Quantum Max Cut on a graph with 13 vertices and 21 edges

On 13 qubits, hᵢⱼ = (1 − SWAPᵢⱼ)/2 projects on a singlet. Bound the top eigenvalue λ of Σ hᵢⱼ over the 21 edges 1–2, 1–7, 2–3, 2–5, 2–10, 2–13, 3–4, 4–5, 4–6, 4–8, 4–11, 6–7, 7–8, 7–9, 7–12, 7–13, 8–9, 9–10, 10–11, 11–12, 12–13.

Bounds are rounded outwards (lower ones down, upper ones up). Percentages come from the printed bounds, and the share of λ that the matching achieves is rounded down.

Any state's score bounds λ from below. A maximum cut, {1,3,5,6,8,10,12,13} | {2,4,7,9,11}, misses 4–11, 7–9, 12–13, and scores 18/2 as a product state. Singlets on the matching 1–7, 2–5, 4–6, 8–9, 10–11, 12–13 leave 1/4 on the other edges, and score 6 + 15/4 = 9.75.

From above, a star of d edges has Σh ≤ (d+1)/2, so the positive parts of 2⟨h⟩ − 1 form a fractional matching. Its dual, yᵢ + yⱼ ≥ 1 with y = 1 on {2,4,7,9,11,12} (0 elsewhere), gives λ ≤ (21 + 6)/2 = 13.5.

Squares of Hermitian operators are nonnegative, and expand by h² = h and {hᵢⱼ, hᵢₖ} = (hᵢⱼ + hᵢₖ − hⱼₖ)/2. Images are under the 4 symmetries generated by (3 5) and (1 6)(2 4)(8 13)(9 12)(10 11).
  (8 − 3(h₁,₂ + h₂,₃ + h₂,₅ + h₂,₁₃) − 2h₂,₁₀)² = 64 − 22.5(h₁,₂ + h₂,₃ + h₂,₅ + h₂,₁₃) − 16h₂,₁₀ − 4.5(h₁,₃ + h₁,₅ + h₁,₁₃ + h₃,₅ + h₃,₁₃ + h₅,₁₃) − 3(h₁,₁₀ + h₃,₁₀ + h₅,₁₀ + h₁₀,₁₃), weight 13, 2 images
  (10 − 5(h₁,₇ + h₆,₇) − 2(h₇,₈ + h₇,₁₃) − (h₇,₉ + h₇,₁₂))² ≤ 100 − 47.5(h₁,₇ + h₆,₇) − 22(h₇,₈ + h₇,₁₃) − 11.5(h₇,₉ + h₇,₁₂) − (h₈,₉ + h₁₂,₁₃) (non-edges dropped), weight 6
  (7 − 2h₇,₉ − 4(h₈,₉ + h₉,₁₀))² = 49 − 16h₇,₉ − 28(h₈,₉ + h₉,₁₀) − 4(h₇,₈ + h₇,₁₀) − 8h₈,₁₀, weight 5, 2 images
  (7 − 2h₂,₁₀ − 4(h₉,₁₀ + h₁₀,₁₁))² = 49 − 16h₂,₁₀ − 28(h₉,₁₀ + h₁₀,₁₁) − 4(h₂,₉ + h₂,₁₁) − 8h₉,₁₁, weight 5, 2 images
  (3 − 2(h₇,₈ + h₇,₉ + h₈,₉))² = 9 − 6(h₇,₈ + h₇,₉ + h₈,₉), weight 24, 2 images
The weighted sum is ≥ 0, with constant 2×13×64 + 6×100 + 2×5×49 + 2×5×49 + 2×24×9 = 3676. Dropping non-edges, each coefficient of −h should reach 292:
  1–2, 4–6: 13×22.5 = 292.5
  1–7, 6–7: 6×47.5 = 285, short by 7 each
  2–3, 2–5, 3–4, 4–5: 13×22.5 = 292.5
  2–10, 4–11: 13×16 + 5×16 = 288, short by 4 each
  2–13, 4–8: 13×22.5 = 292.5
  7–8, 7–13: 6×22 + 5×4 + 24×6 = 296
  7–9, 7–12: 6×11.5 + 5×16 + 24×6 = 293
  8–9, 12–13: 6×1 + 5×28 + 24×6 = 290, short by 2 each
  9–10, 11–12: 2×5×28 = 280, short by 12 each
  10–11: 2×5×28 = 280, short by 12
Since h ≤ 1, λ ≤ (3676 + 62)/292 < 12.8014.

Diagonalization certifies 11.5888 ≤ λ ≤ 11.5889. Measured from the lower end, the stars are 16% off and these squares 10%. At level k of a hierarchy, a semidefinite program finds the best sum of squares of degree-k polynomials in Paulis or swaps:
  Pauli level 1 (37 moments): λ ≤ 17.1990, 48% off
  swap level 1 (857 moments, 0.3 s): λ ≤ 11.8512, 2.3% off
  Pauli level 2 (857 moments, 0.8 s): λ ≤ 11.7085, 1.0% off

Uncertified ⟨h⟩ at swap level 1 (in brackets, the top eigenstate), for one edge of each symmetry class: 0.59 (0.59) on 1–2, 0.64 (0.64) on 1–7, 0.61 (0.62) on 2–3, 0.45 (0.42) on 2–10, 0.55 (0.56) on 2–13, 0.50 (0.55) on 7–8, 0.30 (0.23) on 7–9, 0.62 (0.51) on 8–9, 0.77 (0.86) on 9–10, 0.57 (0.40) on 10–11.

Total spin 13/2 scores 0. For each lower total spin S, the top eigenvalue, and its bound from swap level 1 with ⟨hS²⟩ = S(S+1)⟨h⟩ imposed:
  S = 11/2, irrep [12,1], dimension 13 − 1 = 12: 3.681; bound 3.682
  S = 9/2, irrep [11,2], dimension 78 − 13 = 65: 6.869; bound 6.986
  S = 7/2, irrep [10,3], dimension 286 − 78 = 208: 9.581; bound 9.691
  S = 5/2, irrep [9,4], dimension 715 − 286 = 429: 10.788; bound 11.140
  S = 3/2, irrep [8,5], dimension 1287 − 715 = 572: 11.589; bound 11.836
  S = 1/2, irrep [7,6], dimension 1716 − 1287 = 429: 11.306; bound 11.505
Only S = 3/2 has a bound reaching λ.

By the printed squares alone, the matching achieves 9.75/12.8014 ≥ 76.1% of λ.